Consistent marginals for the spin-(½, 1) Heisenberg ladder with unequal legs

Each cell n ∈ ℤ has spins aₙ and bₙ of lengths ½ and 1 (ħ = 1), and

H = Σₙ [aₙ·aₙ₊₁ − bₙ·bₙ₊₁ + 0.25 aₙ·bₙ].

Bound the ground-state energy per cell, e, by requiring a cluster's density matrix to look translation invariant.

Gaps and percentages come from the printed, rounded numbers, unless stated otherwise.

On the consecutive sites a₁, b₁, a₂, b₂, a₃, b₃, a₄ (written a₁…a₄), sharing each term equally among its copies gives

K = (1/3) (a₁·a₂ + a₂·a₃ + a₃·a₄) − (1/2) (b₁·b₂ + b₂·b₃) + (1/12) (a₁·b₁ + a₂·b₂ + a₃·b₃),

whose translates add up to H. The lowest sectors of K begin at −1.391 for total spin 2 (29 multiplets), −1.55115 for 3 (17) and −1.274 for 4 (6). So e ≥ −1.5512 (bounds are verified and rounded outwards). Averaged over translations, the true state has the same reduced density matrix (marginal) on a₁…a₃ and a₂…a₄, and minimizing ⟨K⟩ under that condition raises the bound to −1.5033. To see what matters, each row below requires one more operator to have the same mean on all its copies in the cluster. Each was picked for its gain and simplicity, from up to 13 tried at that step.

operator | copies' means in the previous optimal density matrix | e ≥ | part of the full gain so far | lost if only this row is dropped (from unrounded values)
aₙ·aₙ₊₁ | −0.67, −0.26, −0.65 | −1.5217 | 62% | 79%
bₙ·aₙ₊₁ | 0.22, −0.19, 0.33 | −1.5052 | 96% | 7%
aₙ·bₙ | −0.10, −0.02, −0.01 | −1.5040 | 99% | 3%

The multipliers of these conditions add terms that cancel between translates. Rounded, they give the certificate

K′ = 0.35 a₁·a₂ + 0.5 a₂·a₃ + 0.15 a₃·a₄ − 0.5 b₁·b₂ − 0.5 b₂·b₃ + 0.05 a₁·b₁ + 0.1 a₂·b₂ + 0.1 a₃·b₃ − 0.05 b₂·a₃ + 0.05 b₃·a₄.

The lowest sectors of K′ begin at −1.491 for total spin 2, −1.50673 for 3 and −1.381 for 4. So e ≥ −1.5068. The last row's −1.5040 uses the multipliers before rounding, and the full −1.5033 uses all the conditions, in separate certificates.

Matrix-product states of bond dimension χ give e ≤ −1.435 (χ = 2), −1.449 (χ = 4) and −1.451 (χ = 8 to 32). The best product state found has −1.260, so the correlation energy is about 0.191. The table's three lower bounds impose no condition, equal means for the terms of H, and equal marginals. The gap from the third to −1.451 is given relative to the correlation energy.

best cluster tried of each length | states | no condition | terms of H | marginals | gap | time
a₁…b₂ | 36 | −1.753 | −1.753 | −1.753 | 158% | 0.4 s
a₁…a₃ | 72 | −1.544 | −1.512 | −1.511 | 31% | 0.08 s
a₁…b₃ | 216 | −1.561 | −1.511 | −1.510 | 31% | 0.1 s
a₁…a₄ | 432 | −1.5512 | −1.508 | −1.5033 | 27% | 0.2 s
a₁…b₄ | 1296 | −1.543 | −1.504 | −1.5033 | 27% | 0.4 s
a₁…a₅ | 2592 | −1.512 | −1.477 | −1.475 | 13% | 2 s

Hence −1.475 ≤ e ≤ −1.451. The lower bound comes from the marginals on a₁…a₅, by a separate certificate that is not printed. On a₁…a₅, operators outside H close 8% of the gap left at −1.477.

uncertified mean | optimum on 7 spins | on 9 | trial state
aₙ·aₙ₊₁ | −0.499 | −0.461 | −0.437
bₙ·bₙ₊₁ | 0.998 | 0.997 | 0.997
aₙ·bₙ | −0.026 | −0.068 | −0.069
bₙ·aₙ₊₁ | 0.017 | −0.020 | −0.021

The optimum has entropy 2.82 bits on a₁…a₄ but 3.33 on a₁…a₃, a drop that no translation-invariant state can have.

With coefficient g on O = aₙ·bₙ, equal marginals within a₁…b₄ and freshly optimized trial states with χ ≤ 16 give:

g | e ≥ | e ≤ | product state | gap | ⟨O⟩ at the optimum | in the trial state
0.125 | −1.501 | −1.445 | −1.252 | 29% | −0.013 | −0.032
0.25 | −1.5033 | −1.451 | −1.260 | 27% | −0.026 | −0.069
0.375 | −1.508 | −1.462 | −1.272 | 24% | −0.038 | −0.110
0.5 | −1.518 | −1.479 | −1.288 | 20% | −0.112 | −0.157
0.75 | −1.563 | −1.532 | −1.335 | 16% | −0.257 | −0.278